Lowest energy at 8 flux quanta per cell in a rectangular lattice with plane group p2mm

A spinless charge in the infinite plane has H = (−i∇ − A)² + V, with

V = 0.1 C₁ + 0.1 C₂
C₁ = cos x
C₂ = cos x cos y

The coordinates are the phases bᵢ·r of the cell's reciprocal basis, so ∇² = ∂x² + 0.5∂y², with energies in units of ħ²b₁²/2m. Reciprocal vectors G = (h, j) have integer entries, and |G|² = h² + 0.5j². Lengths are in units of 1/b₁. The field B = curl A is uniform, and B times the cell's area is 2π × 8. Bound the bottom E₀ of the spectrum.

Bounds are rounded outwards (lower ones down, upper ones up) unless marked ≈, and the factors exp(−X/2) and √(1 − exp(−X)) below are rounded up. Percentages come from the printed numbers.

The cell's area is 4π²/√0.5, so B ≈ 0.9003163, and without V the Landau levels are (2n + 1)B. Term by term, V ≥ v = −(0.1×1 + 0.1×1) = −0.2. Hence E₀ ≥ B + v ≥ 0.700. By the diamagnetic inequality, E₀ is also at least its value with no field, which plane waves put above −0.007. To mix the two, let K = (−i∇ − A)² ≥ B and write H = 0.9K + (0.1K + V). The bracket is at least the bottom of −0.1∇² + V, which plane waves put above −0.069. So E₀ ≥ 0.9B − 0.069 ≥ 0.741, better than either.

Let P project on the lowest Landau level. It turns a wave exp(iG·r) into exp(−X/2) times a unitary, with X = |G|²/2B. These are the waves of V and V²:

wave | G² | sum of coefficients' sizes ≤ | X | exp(−X/2) ≤
C₁ | 1 | 1 | 0.555 | 0.758
C₂ | 1.5 | 1 | 0.833 | 0.660
C₃ = cos y | 0.5 | 1 | 0.278 | 0.871
C₄ = cos 2y | 2 | 1 | 1.111 | 0.574
C₅ = cos 2x | 4 | 1 | 2.22 | 0.330
C₆ = cos 2x cos y | 4.5 | 1 | 2.50 | 0.287
C₇ = cos 2x cos 2y | 6 | 1 | 3.3322 | 0.189

So ‖PVP‖ ≤ 0.1×0.758 + 0.1×0.66 = 0.1418. Each wave leaks out of the level with amplitude √(1 − exp(−X)), so the squared coupling to higher levels is at most (0.1×0.653 + 0.1×0.752)² ≤ 0.0198. It's also at most ‖PV²P‖, and
V² = 0.0075 + 0.01 C₃ + 0.0025 C₄ + 0.0075 C₅ + 0.01 C₆ + 0.0025 C₇
makes that at most 0.0075 + 0.01×0.871 + 0.0025×0.574 + 0.0075×0.33 + 0.01×0.287 + 0.0025×0.189 ≤ 0.0235. The two blocks of H are at least B − 0.1418 ≥ 0.7585 and 3B + v ≥ 2.5009. The 2×2 matrix with that diagonal and squared coupling 0.0198 gives E₀ ≥ 0.747, the best so far. From above, the level's Gaussian state damps each wave by exp(−X). Centred at (1, 0)π, where C₁ ≈ −1.00 and C₂ ≈ −1.00, it gives E₀ ≤ 0.800.

The unitaries for (1, 0) and (0, 1) commute up to exp(±2πi × 1/8), so they reduce to 8×8 clock and shift matrices, times phases exp(iθ₁) and exp(iθ₂). Now let P keep N levels. At each θ, Ritz's method gives an upper bound. Any E < (2N + 1)B + v is a lower one if no eigenvalue falls below it on subtracting [PV²P − (PVP)²]/[(2N + 1)B + v − E] (Schur). The best state's energy is stationary in θ, so a grid of half-spacing δ misses it by at most ½Σ|V(G)|(|h| + |j|)²δ² ≈ 0.250δ², an allowance that the lower bounds include.

N | (2N + 1)B + v | E₀ ≥ | E₀ ≤ | width/(B − E₀) | allowance for θ | time
1 | 2.50 | 0.7876 | 0.7907 | 2.8% | 1.3×10⁻⁵ | 1.7 s
2 | 4.30 | 0.78830 | 0.78881 | 0.46% | 1.3×10⁻⁵ | 2.1 s
4 | 7.90 | 0.788353 | 0.788371 | 0.016% | 1.3×10⁻⁵ | 3.2 s
8 | 15.11 | 0.788353 | 0.788368 | 0.013% | 1.3×10⁻⁵ | 9.7 s

So 0.788353 ≤ E₀ ≤ 0.788368, and the lattice lowers the energy by between 0.111948 and 0.111964. The lowest level's upper bound alone finds 98% of the proved 0.111948. At other fields:

flux quanta | B | E₀ | B − E₀
0 | 0 | [−0.007, −0.006] | [0.006, 0.007]
4 | 0.4502 | [0.379, 0.380] | [0.070, 0.072]
8 | 0.9003163 | [0.788353, 0.788368] | [0.111948, 0.111964]
16 | 1.8006 | [1.652, 1.653] | [0.147, 0.149]